The best order of 7 unequal parallel dipoles on a ring

7 classical particles move on a circle of radius 1: 3 of kind A (moment q = 2), 1 of kind B (moment q = 3), 2 of kind C (moment q = 4) and 1 of kind D (moment q = 6). A pair at chord distance r adds qq′/r³. Find the order in the ground state, and enclose its energy E₀.

Bounds, including the cost of other orders, are rounded outwards (lower ones down, upper ones up), and the closest rival's energy down and its slack up. Percentages come from the printed bounds.

Clusters first. Each pair is best off diametrically opposite, which gives AA 3 × 0.5, AB 3 × 0.75, AC 6 × 1, AD 3 × 1.5, BC 2 × 1.5, BD 1 × 2.25, CC 1 × 2, CD 2 × 3. So E₀ ≥ 27.5. The sum of a triple's three such pair energies has the minimum (certified as below) AAA 2.309 (×1), AAB 3.057 (×3), AAC 3.771 (×6), AAD 5.142 (×3), ABC 4.918 (×6), ABD 6.659 (×3), ACC 6.013 (×3), ACD 8.108 (×6), BCC 7.667 (×1), BCD 10.221 (×2), CCD 12.226 (×1). Each pair lies in 5 triples, and dividing the total by 5 gives E₀ ≥ 41.20. The 35 clusters of 4, divided by 10, give 58.08. The 21 clusters of 5, divided by 10, give 78.50.

In a fixed cyclic order a pair's angle θ stays between 0 and 2π, and with r = 2 sin(θ/2) its energy has a second derivative of at least (3/32)qq′. Under shifts δ with Σqδ = 0, the pairs' Taylor terms ½ × (3/32)qq′(δ − δ′)² add up to (69/64)Σqδ², as Σq = 23. So trial angles with net torques G (per radian) bound their whole order by E ≥ E_trial − Σ (16/69)G²/q. Take ABCACAD at 0, 46.53, 100.81, 150.46, 200.1, 250, 305.08 degrees. For each later particle, a row gives the distance, the pair energy and the torque on that particle, each calculated from the angles.
A₁ | 0.79, 12.170866, 42.462 | 1.541, 2.185575, 2.7116 | 1.934, 0.55303, 0.2187 | 1.969, 1.047482, −0.2785 | 1.638, 0.909654, −0.9554 | 0.922, 15.297598, −44.1549
B₂ | 0.912, 15.802351, 46.2411 | 1.575, 1.534925, 1.8011 | 1.947, 1.625765, 0.5727 | 1.958, 0.799064, −0.249 | 1.548, 4.850244, −5.9495
C₃ | 0.84, 13.512114, 43.8141 | 1.524, 4.519439, 5.7603 | 1.928, 1.116018, 0.4613 | 1.955, 3.210439, −1.0355
A₄ | 0.84, 13.519764, 43.849 | 1.527, 1.123607, 1.4258 | 1.951, 1.615519, 0.5457
C₅ | 0.844, 13.322823, 42.9542 | 1.586, 6.010295, 6.9203
A₆ | 0.925, 15.174998, 43.6519
particle | G | slack
A₁ | −0.0035 | 1.4×10⁻⁶
B₂ | 0.0456 | 0.00016
C₃ | −0.0475 | 0.00013
A₄ | 0.0134 | 2.1×10⁻⁵
C₅ | 0.029 | 4.9×10⁻⁵
A₆ | −0.015 | 2.6×10⁻⁵
D₇ | −0.022 | 1.9×10⁻⁵
The rows' pair energies sum to 32.164205 + 24.612349 + 22.35801 + 16.25889 + 19.333118 + 15.174998. The minimum for ABCACAD is therefore in [129.90116, 129.90158].

trial for ABCACAD | lower | upper | gap/E₀
equal spacing | −65 | 132 | 152%
equilibrium rounded to 5° | 119 | 131 | 9.2%
equilibrium rounded to 1° | 127.2 | 130.0 | 2.2%
equilibrium rounded to 0.1° | 129.882 | 129.902 | 0.015%
Measured from the final upper bound, the cluster bounds leave 79%, 68%, 55% and 40%.

The closest rival, ABCADAC, taken at 0, 46.27, 100.52, 150.46, 205.56, 260.64, 310.51, has the torques −0.012, 0.024, −0.022, 0.006, 0.011, −0.015, 0.008, so it can't go below its energy less its slack, 129.9603 − 0.0002 = 129.9601. Certifying all 30 orders (up to rotation and reflection) at their equilibria, in interval arithmetic, took 0.07 s. The table has the lowest 14 and the highest two.
rank | order | spacings, each to the nearest degree | E, at least
1 | ABCACAD | 47, 54, 50, 50, 50, 55, 55 | 129.90156
2 | ABCADAC | 46, 54, 50, 55, 55, 50, 49 | 129.9603
3 | ABDACAC | 46, 60, 55, 50, 50, 50, 49 | 130.179
4 | AACBCAD | 42, 49, 54, 54, 50, 55, 55 | 130.220
5 | ABACCAD | 46, 46, 50, 58, 50, 55, 55 | 130.226
6 | AACCBAD | 42, 49, 58, 54, 46, 55, 55 | 130.440
7 | AACACBD | 42, 49, 50, 50, 55, 60, 55 | 130.521
8 | AABCCAD | 42, 46, 54, 58, 50, 55, 55 | 130.554
9 | AACADBC | 42, 49, 50, 55, 60, 55, 49 | 130.636
10 | AACCABD | 42, 49, 58, 50, 46, 60, 55 | 130.687
11 | ABACACD | 46, 46, 49, 50, 50, 64, 55 | 130.731
12 | ABACADC | 46, 46, 49, 50, 55, 64, 50 | 130.793
13 | AABDACC | 42, 46, 60, 55, 50, 58, 49 | 130.861
14 | AACBACD | 42, 49, 54, 46, 50, 64, 55 | 130.97
29 | AAABDCC | 42, 41, 46, 60, 64, 58, 49 | 132.27
30 | AAABCDC | 42, 41, 46, 54, 64, 64, 49 | 132.52
The first equilibrium's energy is at most 129.90157. So 129.90156 ≤ E₀ ≤ 129.90157, and the ground state is ABCACAD. Any inequivalent order costs at least 0.058 more, about 0.045% of E₀.